Building a superpotential for the Buckingham polarization potential, one function at a time

In the continuum in three dimensions, H = −∇² + V(r) (ħ = 1, mass ½), with V(r) = −24/(1 + r²)². Bound the lowest level E with ℓ = 0 and with ℓ = 1 by factorizing H. Errors are relative to the binding energy.

Bounds are rounded outwards (lower ones down, upper ones up). Errors come from the printed numbers, unless stated otherwise.

For ℓ = 0 and any φ(r), let A = d/dr − 1/r + φ. On reduced radial functions H = A†A + L, where L = V + φ′ + 2φ/r − φ², so E ≥ inf L (Barta), as A†A ≥ 0. If the solution of Au = 0 has a finite norm and energy, it gives the upper bound ⟨L⟩. Maximizing inf L is a convex problem. Of 27 candidate terms, each step adds the one that does best and can be rounded and proved in interval arithmetic, with near ties going to the shorter formula. A few of the others, picked by rank, are compared with it, using unrounded and uncertified optima. The tables give each step's bounds, L at a few radii, and the time to round and prove the lower bound. Errors are measured from the middle of the node count's interval.

1. Alone, r/(1 + r²) leaves an error of 5.3%. Using r e^(−r) instead would make it 1.8 times as large, and using r/√(0.25 + r²) instead would make it 1.9 times as large. With φ = 5.3r/(1 + r²), L = 15.9/(1 + r²) − 24/(1 + r²)² − 38.69r²/(1 + r²)² ≥ −8.84, tightest at r ≈ 0.54. Here u = r (1 + r²)^(−2.65).
2. Adding r/√(4 + r²) removes 99.8% of the error. That gain would be 93% as large with r/(4 + r²), under 1% with 1/√r and under 1% with a constant. With φ = 4.053r/(1 + r²) + 2.2977r/√(4 + r²), L = 6.8931/√(4 + r²) + 12.159/(1 + r²) − 5.27942529r²/(4 + r²) − 18.6251562r²/((1 + r²)√(4 + r²)) − 2.2977r²/(4 + r²)^(3/2) − 24/(1 + r²)² − 24.532809r²/(1 + r²)² ≥ −8.39754, tightest at r ≈ 0.45 and 1.1. Here u = r (1 + r²)^(−2.0265) exp(−2.2977√(4 + r²)).
3. Adding r/√(0.25 + r²) removes 45% of the error. That gain would be 97% as large with r/(0.25 + r²), under 1% with 1/√r and under 1% with a constant. With φ = 4.061r/(1 + r²) + 2.2962r/√(4 + r²) − 0.00407r/√(0.25 + r²), φ′ = −4.061(1 + r)(r − 1)/(1 + r²)² + 9.1848/(4 + r²)^(3/2) − 0.00814/(1 + 4r²)^(3/2) and L ≥ −8.39715, tightest at r ≈ 0, 0.46 and 1.0.

A validated node count gives −8.39667123 < E < −8.39667122.
step | lower | error | upper | error | L(0.09) | L(0.31) | L(0.55) | L(0.88) | L(2) | time
1 | −8.84 | 5.3% | −8.315 | 0.97% | −8.15 | −8.56 | −8.84 | −8.18 | −3.97 | 10 ms
2 | −8.39754 | 0.010% | −8.3966700 | 0.000015% | −8.39478 | −8.39692 | −8.39726 | −8.39658 | −8.3303 | 50 ms
3 | −8.39715 | 0.0057% | −8.3966696 | 0.000019% | −8.39706 | −8.39701 | −8.39709 | −8.39694 | −8.3217 | 0.1 s

Refitting without one term multiplies the final unrounded error by 1800 (r/(1 + r²)), 760 (r/√(4 + r²)) and 1.8 (r/√(0.25 + r²)). At step 2 the dual optimum (uncertified), the lowest-energy distribution that these terms can't rule out, puts probabilities 0.78 and 0.22 at r ≈ 0.459 and 1.12. Its ⟨r⟩ ≈ 0.604 and ⟨V⟩ ≈ −13.8 compare with the true 0.593 and −13.8.

For ℓ = 1, L = V + φ′ + 4φ/r − φ².

1. Alone, 1/(5 + r) leaves an error of 74%. Using e^(−0.2r) instead would make it about the same, and using r/√(0.04 + r²) instead would make it 1.5 times as large. With φ = 15/(5 + r), L = 60/(r(5 + r)) − 240/(5 + r)² − 24/(1 + r²)² ≥ −3.18, tightest at r ≈ 0.73. Here u = r² (5 + r)⁻¹⁵.
2. Adding r e^(−5r) removes 89% of the error. That gain would be 88% as large with e^(−2r). With φ = 15.3/(5 + r) − 22.8r e^(−5r), L = 61.2/(r(5 + r)) − 249.39/(5 + r)² − 24/(1 + r²)² − 114e^(−5r) + 114r e^(−5r) + 697.68r e^(−5r)/(5 + r) − 519.84r²e^(−10r) ≥ −1.97, tightest at r ≈ 0.33 and 0.97. Here u = r² (5 + r)^(−15.3) exp(−0.912e^(−5r) − 4.56r e^(−5r)).
3. Adding e^(−2r) removes 73% of the error. That gain would be 96% as large with r e^(−0.25r²). With φ = 16.07/(5 + r) − 14.4r e^(−5r) − 1.35e^(−2r), L = 64.28/(r(5 + r)) − 274.3149/(5 + r)² − 24/(1 + r²)² − 5.4e^(−2r)/r + 2.7e^(−2r) + 43.389e^(−2r)/(5 + r) − 1.8225e^(−4r) − 72e^(−5r) + 72r e^(−5r) + 462.816r e^(−5r)/(5 + r) − 38.88r e^(−7r) − 207.36r²e^(−10r) ≥ −1.864, tightest at r ≈ 0.37, 0.86 and 2.4.

A validated node count gives −1.824579 < E < −1.824578.
step | lower | error | upper | error | L(0.3) | L(0.63) | L(1) | L(1.6) | L(3) | time
1 | −3.18 | 74% | −1.51 | 17% | 8.99 | −2.95 | −2.67 | −1.72 | −1.49 | 20 ms
2 | −1.97 | 8.0% | −1.8217 | 0.16% | −1.91 | −1.75 | −1.97 | −1.74 | −1.59 | 40 ms
3 | −1.864 | 2.2% | −1.82396 | 0.034% | −1.749 | −1.828 | −1.852 | −1.815 | −1.832 | 80 ms

At step 3 the dual optimum (uncertified), the lowest-energy distribution that these terms can't rule out, puts probabilities 0.085, 0.655 and 0.260 at r ≈ 0.363, 0.868 and 2.42. Its ⟨r⟩ ≈ 1.23 and ⟨V⟩ ≈ −6.84 compare with the true 1.09 and −6.94.

These factorizations alone put the excitation energy between 6.532 and 6.574.